Quantum Max Cut on a graph with 11 vertices and 22 edges

On 11 qubits, hᵢⱼ = (1 − SWAPᵢⱼ)/2 projects on a singlet. Bound the top eigenvalue λ of Σ hᵢⱼ over the 22 edges 1–2, 1–4, 1–6, 2–3, 2–4, 2–9, 3–4, 3–5, 3–8, 4–5, 4–6, 5–6, 6–7, 6–10, 6–11, 7–8, 7–11, 8–9, 8–11, 9–10, 9–11, 10–11.

Bounds are rounded outwards (lower ones down, upper ones up). Percentages come from the printed bounds, and the share of λ that the matching achieves is rounded down.

Any state's score bounds λ from below. A maximum cut, {1,2,5,8,10,11} | {3,4,6,7,9}, misses 1–2, 3–4, 4–6, 6–7, 8–11, 10–11, and scores 16/2 as a product state. Singlets on the matching 1–4, 3–5, 6–11, 7–8, 9–10 leave 1/4 on the other edges, and score 5 + 17/4 = 9.25.

From above, a star of d edges has Σh ≤ (d+1)/2, so the positive parts of 2⟨h⟩ − 1 form a fractional matching. Its dual, yᵢ + yⱼ ≥ 1 with y = 1/2 on every vertex, gives λ ≤ (22 + 5.5)/2 = 13.75.

Squares of Hermitian operators are nonnegative, and expand by h² = h and {hᵢⱼ, hᵢₖ} = (hᵢⱼ + hᵢₖ − hⱼₖ)/2. Images are under the 4 symmetries generated by (1 5)(2 3)(7 10)(8 9) and (1 7)(2 8)(3 9)(4 11)(5 10).
  (10 − 4h₁,₂ − 5(h₂,₃ + h₂,₉) − 3h₂,₄)² = 100 − 38h₁,₂ − 45(h₂,₃ + h₂,₉) − 30h₂,₄ − 10(h₁,₃ + h₁,₉) − 6h₁,₄ − 7.5(h₃,₄ + h₄,₉) − 12.5h₃,₉, weight 3, 4 images
  (8 − 3(h₁,₆ + h₅,₆ + h₆,₇ + h₆,₁₀) − 2(h₄,₆ + h₆,₁₁))² ≤ 64 − 19.5(h₁,₆ + h₅,₆ + h₆,₇ + h₆,₁₀) − 14(h₄,₆ + h₆,₁₁) − 3(h₁,₄ + h₄,₅ + h₇,₁₁ + h₁₀,₁₁) (non-edges dropped), weight 11
  (3 − 2(h₁,₂ + h₁,₄ + h₂,₄))² = 9 − 6(h₁,₂ + h₁,₄ + h₂,₄), weight 27, 4 images
  (3 − 2(h₁,₄ + h₁,₆ + h₄,₆))² = 9 − 6(h₁,₄ + h₁,₆ + h₄,₆), weight 10, 4 images
The weighted sum is ≥ 0, with constant 4×3×100 + 11×64 + 4×27×9 + 4×10×9 = 3236. Dropping non-edges, each coefficient of −h should reach 274:
  1–2, 3–5, 7–8, 9–10: 3×38 + 27×6 = 276
  1–4, 4–5, 7–11, 10–11: 3×6 + 11×3 + 27×6 + 10×6 = 273, short by 1 each
  1–6, 5–6, 6–7, 6–10: 11×19.5 + 10×6 = 274.5
  2–3, 8–9: 2×3×45 = 270, short by 4 each
  2–4, 3–4, 8–11, 9–11: 3×30 + 3×7.5 + 27×6 = 274.5
  2–9, 3–8: 2×3×45 = 270, short by 4 each
  4–6, 6–11: 11×14 + 2×10×6 = 274
Since h ≤ 1, λ ≤ (3236 + 20)/274 < 11.8833.

Diagonalization certifies 10.74571 ≤ λ ≤ 10.74572. Measured from the lower end, the stars are 28% off and these squares 11%. At level k of a hierarchy, a semidefinite program finds the best sum of squares of degree-k polynomials in Paulis or swaps:
  Pauli level 1 (18 moments): λ ≤ 13.9592, 30% off
  swap level 1 (288 moments, 0.1 s): λ ≤ 11.0561, 2.9% off
  Pauli level 2 (288 moments, 0.3 s): λ ≤ 10.8973, 1.4% off
  swap level 1 plus products of two edges (1629 moments, 9 s): λ ≤ 10.74572, <0.001% off

Uncertified ⟨h⟩ at swap level 1 (in brackets, the top eigenstate), for one edge of each symmetry class: 0.51 (0.35) on 1–2, 0.64 (0.72) on 1–4, 0.53 (0.57) on 1–6, 0.62 (0.72) on 2–3, 0.32 (0.29) on 2–4, 0.67 (0.70) on 2–9, 0.23 (0.09) on 4–6. The relaxation puts 17.673 on the 55 pairs within {1…11}, where a total spin ≥ 1/2 allows (11 − 1)(11 + 3)/8 = 17.5. That constraint alone gives 11.0255, closing 10% of the gap.

Total spin 11/2 scores 0. For each lower total spin S, the top eigenvalue, and its bound from swap level 1 with ⟨hS²⟩ = S(S+1)⟨h⟩ imposed:
  S = 9/2, irrep [10,1], dimension 11 − 1 = 10: x/2 ≈ 3.696, where x³ − 16x² + 80x − 121 = 0; bound 3.707
  S = 7/2, irrep [9,2], dimension 55 − 11 = 44: 6.698; bound 6.823
  S = 5/2, irrep [8,3], dimension 165 − 55 = 110: 8.818; bound 9.008
  S = 3/2, irrep [7,4], dimension 330 − 165 = 165: 9.952; bound 10.349
  S = 1/2, irrep [6,5], dimension 462 − 330 = 132: 10.746; bound 11.022
Only S = 1/2 has a bound reaching λ.

By the printed squares alone, the matching achieves 9.25/11.8833 ≥ 77.8% of λ.